Ground-state bootstrap of three planar rotors with ferromagnetic coupling

The angles φⱼ have period 2π, and nⱼ = −i ∂/∂φⱼ has no cut-off. H = n₁² + n₂² + n₃² + V, with
  V = −4 cos φ₁ − 4 cos φ₂ − 4 cos φ₃ − cos(φ₁ − φ₃) − cos(φ₁ − φ₂).
Bound the ground energy E₀ on both sides.

Bounds, including derived ones, are rounded outwards (lower ones down, upper ones up). Gaps and growth factors come from the printed numbers.

The ground state is invariant under (φ₁, φ₂, φ₃) → (−φ₁, −φ₂, −φ₃) and (φ₂, φ₃) → (φ₃, φ₂). For an angle θ, write i[H, θ] = 2κm with [θ, m] = i, and V′ = i[m, V]. The stationarity of m sin tθ is the recursion 2κt⟨m cos tθ m⟩ = ⟨V′ sin tθ⟩ − ½κt³⟨cos tθ⟩. For instance, at t = 1:
  θ = φ₁: κ = 1, m = n₁, V′ = 4 sin φ₁ + sin(φ₁ − φ₃) + sin(φ₁ − φ₂)
    ⟨m cos θ m⟩ = 1 − 0.25⟨cos φ₁⟩ + 0.25⟨cos φ₂⟩ + 0.25⟨cos φ₃⟩ − ⟨cos 2φ₁⟩ − 0.25⟨cos(2φ₁ − φ₃)⟩ − 0.25⟨cos(2φ₁ − φ₂)⟩
  θ = φ₁ − φ₃: κ = 2, m = 0.5n₁ − 0.5n₃, V′ = 2 sin φ₁ − 2 sin φ₃ + sin(φ₁ − φ₃) + 0.5 sin(φ₁ − φ₂)
    ⟨m cos θ m⟩ = (2 + 4⟨cos φ₁⟩ + 4⟨cos φ₃⟩ − 4⟨cos(φ₁ − φ₃)⟩ + ⟨cos(φ₂ − φ₃)⟩ − 4⟨cos(2φ₁ − φ₃)⟩ − 4⟨cos(φ₁ − 2φ₃)⟩ − 2⟨cos(2φ₁ − 2φ₃)⟩ − ⟨cos(2φ₁ − φ₂ − φ₃)⟩)/16
  θ = φ₂: κ = 1, m = n₂, V′ = 4 sin φ₂ − sin(φ₁ − φ₂)
    ⟨m cos θ m⟩ = 1 + 0.25⟨cos φ₁⟩ − 0.25⟨cos φ₂⟩ − ⟨cos 2φ₂⟩ − 0.25⟨cos(φ₁ − 2φ₂)⟩

For a real periodic F, H is the local energy ε = (H exp F)/exp F plus a positive form in the operators ∂ⱼ − ∂ⱼF. Take
  F = 1.3 cos φ₁ + 1.3 cos φ₂ + 1.3 cos φ₃ + 0.1 cos(φ₁ − φ₃) + 0.1 cos(φ₁ − φ₂)
  ∂₁F = −1.3 sin φ₁ − 0.1 sin(φ₁ − φ₃) − 0.1 sin(φ₁ − φ₂)
  ∂₂F = −1.3 sin φ₂ + 0.1 sin(φ₁ − φ₂)
  ∂₃F = −1.3 sin φ₃ + 0.1 sin(φ₁ − φ₃)
  ε = −2.555 − 2.96 cos φ₁ − 2.83 cos φ₂ − 2.83 cos φ₃ + 0.845 cos 2φ₁ − 0.8 cos(φ₁ − φ₃) − 0.8 cos(φ₁ − φ₂) + 0.845 cos 2φ₂ − 0.01 cos(φ₂ − φ₃) + 0.845 cos 2φ₃ + 0.13 cos(2φ₁ − φ₃) + 0.13 cos(2φ₁ − φ₂) + 0.13 cos(φ₁ − 2φ₃) + 0.13 cos(φ₁ − 2φ₂) + 0.01 cos(2φ₁ − 2φ₃) + 0.01 cos(2φ₁ − φ₂ − φ₃) + 0.01 cos(2φ₁ − 2φ₂)
A sum of squares proves ε ≥ −9.91, so E₀ ≥ −9.91.

At level L, an operator O combines products of up to L of V's exponentials, and of up to L − 1 with one nⱼ. Every state has ⟨O†O⟩ ≥ 0, and the ground state is stationary and has ⟨O†[H, O]⟩ ≥ 0 too. The least and greatest ⟨H⟩ that they allow bound E₀, by exactly checked semidefinite duals. The gap is from the lower bound to the best trial energy, relative to the zero-point energy, E₀ − min V ≈ 4.63.

L | operators | lower, from ⟨O†O⟩ alone | lower | upper | gap | seconds
1 | 14 | −9.73 | −9.68 | none | 0.067 | 0.2
2 | 78 | −9.386 | −9.3725 | −8.58 | 8.4×10⁻⁴ | 3

Trial states give E₀ ≤ −9.348 (a product state) and E₀ ≤ −9.3686 (all |nⱼ| ≤ 9). With constraints left out at level 2:

restriction | lower | distance from the best trial energy grows by
no exponential multiplies an nⱼ | −9.427 | ×15
⟨O†[H, O]⟩ ≥ 0 only at level 1, stationarity kept | −9.386 | ×4.5
no product of two exponentials | −9.394 | ×6.5
no new operator uses φ₁ | −9.3763 | ×2.0
no new operator uses φ₂ or φ₃ | −9.387 | ×4.7

The constraints bound other means too. The last two columns are uncertified.

mean of | certified at level 2, with ⟨H⟩ ≤ the trial energy | an optimum of ⟨O†O⟩ ≥ 0 at level 1 | product state
cos(φ₁ − φ₂) | [0.7311, 0.7330] | 0.74 | 0.71
cos φ₁ | [0.8476, 0.8494] | 0.85 | 0.85
cos φ₂ | [0.8369, 0.8385] | 0.84 | 0.84
n₁² | [0.7684, 0.7754] | 0.66 | 0.78
n₁n₂ | [−0.0624, −0.0606] | −0.052 | 0 within 10⁻⁴
n₃² | [0.7068, 0.7131] | 0.60 | 0.71

O = −sin φ₁ − sin φ₂ − sin φ₃ has zero mean, ⟨O[H, O]⟩ ≤ 2.257 and ⟨O²⟩ ≥ 0.828, so E₁ − E₀ ≤ 2.726 (diagonalization gives 2.586). The harmonic approximation min V + ½Σω, with min V ≈ −14 and ω ≈ 2.83, 3.16, 3.74, gives −9.135, which is provably too high.